A massless particle in a Gaussian shell: local-energy bounds for a nonlocal operator

In the continuum in three dimensions (ħ = c = 1), H = |p| + V(r), where |p| = √(−∇²) and V = −40e^(−(r − 2)²). Bound the lowest level E for ℓ = 0, ℓ = 1 and ℓ = 3. Gaps are relative to the binding energy.

Bounds are rounded outwards (lower ones down, upper ones up). Gaps come from the printed numbers.

Dividing out r^ℓ turns each sector into the radial problem in D = 3 + 2ℓ dimensions. The kernel of |p| is negative off the diagonal, so Barta's inequality survives: E ≥ inf L, with L = V + (|p|ψ)/ψ, for any positive ψ. Take ψ = z^h Q(z), with z = a²/(a² + r²), h = (D + 1)/2 and a polynomial Q. Since z^h is the Poisson kernel, |p| acts on it by a derivative in a, and further derivatives give |p|z^(h+j) = z^h Tⱼ(z)/a, with T₀ = 2hz − 1 and Tⱼ₊₁ = Tⱼ + [Tⱼ/2 − (1 − z)(hTⱼ + zTⱼ′)]/(h + j). For each number of terms, a is chosen anew and linear programs choose Q, which is rounded to integers, and interval arithmetic proves each infimum. The tables show L at a few radii, the Ritz upper bound from the same functions, and the gap between the two bounds.

For ℓ = 0, D = 3, and the recursion starts with T₀ = −1 + 4z, T₁ = −1/4 − 2z + 6z², T₂ = −1/8 − z/2 − 3z² + 8z³ and T₃ = −5/64 − z/4 − 3z²/4 − 4z³ + 10z⁴.
- a = 3 and Q = 1 give L = V + (−1 + 4z)/3 ≥ −39.5, tightest at r ≈ 2.0. This ψ has ⟨|p|⟩ = 1/2 and ⟨V⟩ ≈ −20.717.
- a = 1.5 and Q = 1 + 555z − 1624z² + 1194z³ give L = V + (−961 − 18960z + 233808z² − 568576z³ + 382080z⁴)/(48Q) ≥ −39, tightest at r ≈ 2.0.
- With two or three terms the search removed under 15% of the error, so no bound is listed.
terms | L(0.4) | L(1.2) | L(2.5) | L(5) | L(12) | lower | upper | gap | lower bound's time
1 | −2.1 | −20.3 | −30.7 | 0.01 | −0.3 | −39.5 | −20.21 | 53% | 6 ms
4 | 0.4 | −26.6 | −30.5 | −0.7 | −2.7 | −39 | −31.45 | 21% | 0.4 s
With up to eight terms Ritz reaches −34.61, which leaves a gap of 12% of the binding energy, itself about 36.6.

For ℓ = 1, D = 5, and the recursion starts with T₀ = −1 + 6z, T₁ = −1/6 − 2z + 8z², T₂ = −1/16 − 3z/8 − 3z² + 10z³ and T₃ = −1/32 − 3z/20 − 3z²/5 − 4z³ + 12z⁴.
- a = 2.5 and Q = 1 give L = V + (−2 + 12z)/5 ≥ −39, tightest at r ≈ 2.0. This ψ has ⟨|p|⟩ = 1 and ⟨V⟩ ≈ −24.968.
- a = 1.5 and Q = 1 + 599z − 1895z² + 1508z³ give L = V + (−7085 − 169818z + 2297328z² − 5995680z³ + 4343040z⁴)/(360Q) ≥ −38.5, tightest at r ≈ 2.0.
- With two or three terms the search removed under 15% of the error, so no bound is listed.
terms | L(0.4) | L(1.2) | L(2.5) | L(5) | L(12) | lower | upper | gap | lower bound's time
1 | −1.2 | −19.5 | −30.4 | 0.1 | −0.3 | −39 | −23.96 | 41% | 8 ms
4 | 2.2 | −33.1 | −30.2 | −0.6 | −2.6 | −38.5 | −32.11 | 18% | 0.3 s
With up to eight terms Ritz reaches −34.82, which leaves a gap of 10% of the binding energy, itself about 36.4.

For ℓ = 3, D = 9, and the recursion starts with T₀ = −1 + 10z, T₁ = −1/10 − 2z + 12z² and T₂ = −1/40 − z/4 − 3z² + 14z³.
- a = 2.5 and Q = 1 give L = V + (−2 + 20z)/5 ≥ −38, tightest at r ≈ 2.0. This ψ has ⟨|p|⟩ = 9/5 and ⟨V⟩ ≈ −27.234.
- a = 1.2 and Q = 6 − 25z + 27z² give L = V + (−167 + 4130z − 15240z² + 15120z³)/(48Q) ≥ −37.8, tightest at r ≈ 2.0.
- With two or four terms the search removed under 15% of the error, so no bound is listed.
terms | L(0.4) | L(1.2) | L(2.5) | L(5) | L(12) | lower | upper | gap | lower bound's time
1 | 0.4 | −18.2 | −29.6 | 0.4 | −0.2 | −38 | −25.43 | 35% | 7 ms
3 | 5.6 | −22.9 | −29.6 | 0.1 | −0.5 | −37.8 | −30.70 | 20% | 0.2 s
With up to eight terms Ritz reaches −34.24, which leaves a gap of 9.9% of the binding energy, itself about 35.8.

These bounds don't separate ℓ = 0 from ℓ = 1.